Is there a complete gap above band 1 of a hexagonal lattice with space group P6/mmm?

An atom in the infinite continuum has H = −∇² + V with

V = 1.5 [cos x + cos y + cos(x − y)] cos z.

The coordinates are the phases bᵢ·r of the cell's reciprocal basis, so ∇² = ∂x² + ∂x∂y + ∂y² + 0.5∂z², with energies in units of ħ²b₁²/2m. Reciprocal vectors G = (h, j, l) have integer entries, and |G|² = h² + hj + j² + 0.5l². Bound Δ = min E₂(k) − max E₁(k), over the whole Brillouin zone of the primitive cell.

Bounds are rounded outwards (lower ones down, upper ones up), and squared distances are rounded up. Percentages and bounds on Δ come from the printed numbers, unless marked “before rounding” or “by slope”.

Term by term, V ≥ v = −(1.5×3) = −4.5.

Symmetry and time reversal leave 1/24 of the zone, a polyhedron with corners Γ = (0, 0, 0), A = (0, 0, 1/2), M = (1/2, 0, 0), K = (1/3, 1/3, 0), L = (1/2, 0, 1/2) and H = (1/3, 1/3, 1/2), where |k|² ≤ 11/24. Plane waves up to a cutoff give upper bounds. On the rest H(k) ≥ d(G) = (|G| − |k|max)² − 4.5. If every d exceeds −0.3, subtracting Σ V|G⟩⟨G|V/(d + 0.3) over them (Schur) gives a lower matrix, whose levels below −0.3 are lower bounds at every k. Where a coarse search puts the edges, the two matrices give:

G² up to | waves | least d | E₁ at H | E₂ at A
2 | 23 | (√3 − 0.677)² − 4.5 ≈ −3.4 | ≤ −0.96, no lower bound | ≤ −0.40, no lower bound
4.5 | 73 | (√5 − 0.677)² − 4.5 ≈ −2.1 | ≤ −1.47, no lower bound | ≤ −0.54, no lower bound
7.5 | 157 | (√8 − 0.677)² − 4.5 ≈ 0.1 | [−1.82, −1.60] | [−0.579, −0.562]
11.5 | 273 | (√12 − 0.677)² − 4.5 ≈ 3.3 | [−1.6322, −1.6269] | [−0.56346, −0.56326]
16 | 443 | (√16.5 − 0.677)² − 4.5 ≈ 7.0 | [−1.62920, −1.62891] | [−0.56334, −0.56332]

With 443 waves, the symmetry points and corners show that Δ ≤ −0.56 + 1.63 = 1.07:

k | levels for V = 0 | E₁ | E₂
Γ | 0, 1/2 (×2) | [−1.64, −1.63] | [−0.56, −0.55]
A | 1/8 (×2) | [−1.64, −1.63] | [−0.57, −0.56]
M | 1/4 (×2) | [−1.63, −1.62] | [−0.45, −0.44]
K | 1/3 (×3) | [−1.63, −1.62] | [−0.38, −0.37]
L | 3/8 (×4) | [−1.63, −1.62] | [−0.45, −0.44]
H | 11/24 (×6) | [−1.63, −1.62] | [−0.38, −0.37]

In between, use that H(k) − |k|² is affine in k. Cut the domain into eight cells and freeze the lowest state of each centre. Its energy is at least E₁ and convex in k, so the corners prove E₁ ≤ −1.52:

corners (worst 6 cells) | top Ritz value there
(1/6, 1/6, 1/4), A, L, H | −1.60, −1.52, −1.58, −1.55
Γ, M, K, (1/6, 1/6, 1/4) | −1.52, −1.58, −1.55, −1.60
(1/4, 0, 1/4), A, L, (1/6, 1/6, 1/4) | −1.62, −1.56, −1.55, −1.61
Γ, M, (1/4, 0, 1/4), (1/6, 1/6, 1/4) | −1.56, −1.55, −1.62, −1.61
(1/6, 1/6, 1/4), M, K, H | −1.59, −1.57, −1.59, −1.56
(1/6, 1/6, 1/4), M, L, H | −1.59, −1.56, −1.59, −1.57

For E₂, cut the domain afresh, and in each cell add to the lower matrix a large multiple of the projector on the centre's lowest state. That has rank one, so the least eigenvalue μ is still at most E₂. For any point c, μ − |k − c|² is concave in k, so its least value at the corners bounds the whole cell. With rounded entries this gives E₂ ≥ −0.60:

corners (worst 6 cells) | μ there | c | squared distance to c | least difference
Γ, A, (1/4, 0, 1/4), (1/6, 1/6, 1/4) | −0.56, −0.57, −0.52, −0.51 | (0, 0, 0.27) | 0.04, 0.03, 0.07, 0.09 | −0.60
(1/4, 0, 1/4), A, L, (1/6, 1/6, 1/4) | −0.52, −0.57, −0.45, −0.51 | (0.13, 0, 0.5) | 0.05, 0.02, 0.14, 0.07 | −0.59
(1/6, 1/6, 1/4), A, L, H | −0.51, −0.57, −0.45, −0.38 | (0.12, 0.03, 0.5) | 0.06, 0.02, 0.14, 0.21 | −0.59
Γ, M, K, (1/6, 1/6, 1/4) | −0.56, −0.45, −0.39, −0.51 | (0.12, 0.05, 0) | 0.03, 0.13, 0.19, 0.06 | −0.59
Γ, M, (1/4, 0, 1/4), (1/6, 1/6, 1/4) | −0.56, −0.45, −0.52, −0.51 | (0.14, 0, 0) | 0.02, 0.13, 0.05, 0.07 | −0.58
(1/4, 0, 1/4), M, L, (1/6, 1/6, 1/4) | −0.52, −0.45, −0.45, −0.51 | (0.28, 0.04, 0.25) | 0.01, 0.08, 0.08, 0.02 | −0.53

Conversely, E₁ ≥ −1.6292 at H and E₂ ≤ −0.56332 at A, so Δ ≤ 1.06588. The slack is the distance to that, as a share of its size. Now bisect the worst cell repeatedly, each half keeping its parent's bound if that is better. Here the corner values and distances aren't rounded. For comparison, the last column uses only that √(E + 4.5) has slope at most 1 in k, with at least as many cells.

cells | max E₁ ≤ | min E₂ ≥ | Δ ≥ | slack | time | Δ ≥, by slope
3 + 3 | −1.45 | −0.61 | 0.84 | 21% | 0.4 s | −1.96
8 + 8 | −1.52 | −0.60 | 0.92 | 14% | 1.4 s | −1.33
40 + 40 | −1.593 | −0.564 | 1.029 | 3.5% | 8.4 s | −0.24
200 + 40 | −1.619 | −0.564 | 1.055 | 1.0% | 14 s | 0.37
800 + 40 | −1.6250 | −0.5638 | 1.0612 | 0.44% | 33 s | 0.64

So 1.0612 ≤ Δ ≤ 1.06588, and the gap is complete. Before rounding, the cutoff's uncertainty in the two levels behind the upper bound makes up 6.4% of this interval. Discarding the cells whose bounds rule them out puts the minimum within 0.18 of A, up to symmetry.

The same proof at other depths gives:

V scaled by | max E₁ | min E₂ | Δ
0.25 | [0.16, 0.17] | [0.05, 0.07] | [−0.12, −0.09]
0.5 | [−0.33, −0.31] | [−0.10, −0.09] | [0.21, 0.24]
0.75 | [−0.94, −0.92] | [−0.31, −0.30] | [0.61, 0.64]
1 | [−1.6292, −1.6250] | [−0.5638, −0.56332] | [1.0612, 1.06588]

The gap opens between 0.25 and 0.5 times this depth.